⁴⁷V in the d3/2–f7/2 shell model with a surface delta force

⁴⁷V is modelled as seven protons and eight neutrons outside an inert ³²S core, in the finite basis of the orbits 0d3/2 and 0f7/2 at ε = 0 and 2.9 MeV. They interact only through the surface delta force −4πA δ(Ω₁₂), with all radial integrals set to 1 and A = 0.8 MeV for pairs of isospin 0 and 0.6 MeV for isospin 1. Bound the ground-state energy E, the lowest of 31,051 levels.

Bounds are rounded outwards (lower ones down, upper ones up). Gaps come from the printed numbers.

Diagonal elements of the interaction V, in MeV:
d3/2–d3/2, J = 0…3: −1.20, −0.96, −0.24, −0.96
d3/2–f7/2, J = 2…5: −2.74, −0.91, −0.61, −1.16 (T = 0) and 0, −0.23, 0, −0.73 (T = 1)
f7/2–f7/2, J = 0…7: −2.40, −1.68, −0.57, −0.79, −0.28, −0.75, −0.14, −1.31
Between J = 0 pairs in d3/2, f7/2, V ≈ [−1.20, −1.70; −1.70, −2.40].

Average over all determinants of protons (d3/2)⁴ (f7/2)³, neutrons (d3/2)⁴ (f7/2)⁴. Pair counts times means of the unrounded V, isospin 0 then 1, are 10·(−0.9600) + 18·(−0.4000) for d3/2–d3/2, 14·(−1.2000) + 42·(−0.3000) for d3/2–f7/2 and 6.75·(−1.0667) + 14.25·(−0.3429) for f7/2–f7/2. With Σε = 20.3, this centroid gives E ≤ −37.98.

H is the sum over 105 pairs of V + (ε₁ + ε₂)/14, whose lowest eigenvalues, with their (J, T), are at least −3.335 (0⁺, 1), −2.536 (2⁻, 0), −2.226 (1⁺, 0) and −1.146 (3⁺, 0). So E ≥ 105·(−3.335) ≥ −350.18. By Sasaki's bound one pair state holds at most (15 − 1)/2 = 7 pairs, so filling the multiplets gives E ≥ 21·(−3.335) + 35·(−2.536) + 21·(−2.226) + 28·(−1.146) ≥ −237.63.

Minimizing ⟨H⟩ over two-body density matrices that obey necessary conditions gives a lower bound. Coupled to good angular momentum, the matrix has 24 entries, with ⟨T²⟩ ≥ 3/4. D, Q and G require ⟨O†O⟩ ≥ 0 for O = aa, a†a† and a†a, and T1 and T2 require ⟨O†O + OO†⟩ ≥ 0 for a†a†a† and a†a†a, in blocks labelled by the rank, parity and isospin of O. Where a row's optimum clearly violates a block not yet imposed, one is named.
conditions | blocks, largest size | E ≥ | gap | violated eigenvalue | time
D | 16, 2 | −350.16 | 4068% | G(1⁺, 0): −9.4 | 9 ms
DQ | 32, 2 | −139.49 | 1255% | G(1⁺, 0): −2.9 | 20 ms
DG | 40, 2 | −51.10 | 75% | Q(3⁺, 0): −0.17 | 20 ms
DQG | 56, 2 | −50.62 | 69% | T2(3/2⁻, 1/2): −0.29 | 30 ms
+T1 | 89, 7 | −50.26 | 64% | T2(3/2⁻, 1/2): −0.20 | 60 ms
+T2 | 128, 20 | −47.95 | 33% | – | 0.2 s
From above, Hartree–Fock (0.2 s) gives −41.38 and diagonalization in the better parity sector (15,520 states, 1 s) gives −45.47. So −47.95 ≤ E ≤ −45.47 MeV, with the lower bound from the +T2 row, whose own certificate isn't printed. Gaps to that upper bound are shares of 7.49 MeV, the trial state's gain below the centroid.

In the trial state, the DQG certificate's squares make up its gap of 5.15 MeV (G 82%, Q 18%). Of its 24 G blocks, these matter most. Listed, from unrounded values, are the lowest eigenvalue at the DQ optimum, the MeV lost if the block is dropped, its squares' value in the trial state, and the main transitions in its leading square.
block | eigenvalue | loss | value | transitions
(3⁺, 0) | −2.94 | 4.8 | 0.51 | 88% f7/2→f7/2, 12% d3/2→d3/2
(1⁺, 0) | −2.94 | 3.7 | 0.42 | 65% f7/2→f7/2, 35% d3/2→d3/2
(5⁺, 0) | −2.94 | 3.2 | 0.44 | 100% f7/2→f7/2
(2⁻, 1) | −0.57 | 2.4 | 1.06 | 82% f7/2→d3/2, 18% d3/2→f7/2
(1⁺, 1) | −0.70 | 2.1 | 1.08 | 61% f7/2→f7/2, 39% d3/2→d3/2
(2⁻, 0) | −2.42 | 1.2 | 0.15 | 84% f7/2→d3/2, 16% d3/2→f7/2
(4⁻, 0) | −2.42 | 1.0 | 0.21 | 91% f7/2→d3/2, 9% d3/2→f7/2
(5⁻, 0) | −2.42 | 0.15 | 0.11 | 74% f7/2→d3/2, 26% d3/2→f7/2

The orbits' occupations (uncertified), and the number of pairs in the fullest J = 0 isotriplet, with I the total spin:
optimum | d3/2 | f7/2 | pairs | ⟨I²⟩
DQ | 5.72 | 9.28 | 36.69 | −800.7
DQG | 6.78 | 8.22 | 4.24 | 0.0
+T1 | 6.64 | 8.36 | 4.18 | 0.0
+T2 | 7.11 | 7.89 | 3.80 | 2.0
Hartree–Fock | 8.00 | 7.00 | 3.00 | 27.3
diagonalization | 7.34 | 7.66 | 3.43 | 15.8

The lowest level of each of these spins, with the same H, has these two lower bounds and upper bound:
I | DQG | +T2 | E ≤
1/2 | −50.60 | −47.89 | −42.31
3/2 | −50.53 | −47.93 | −44.01
5/2 | −50.41 | −47.78 | −44.40
7/2 | −50.24 | −47.56 | −45.47
9/2 | −50.03 | −47.26 | −43.47
11/2 | −49.76 | −46.90 | −43.70
13/2 | −49.45 | −46.45 | −42.38
These figures can't order I = 1/2, 3/2, 5/2, 9/2, 11/2 or 13/2 against I = 7/2.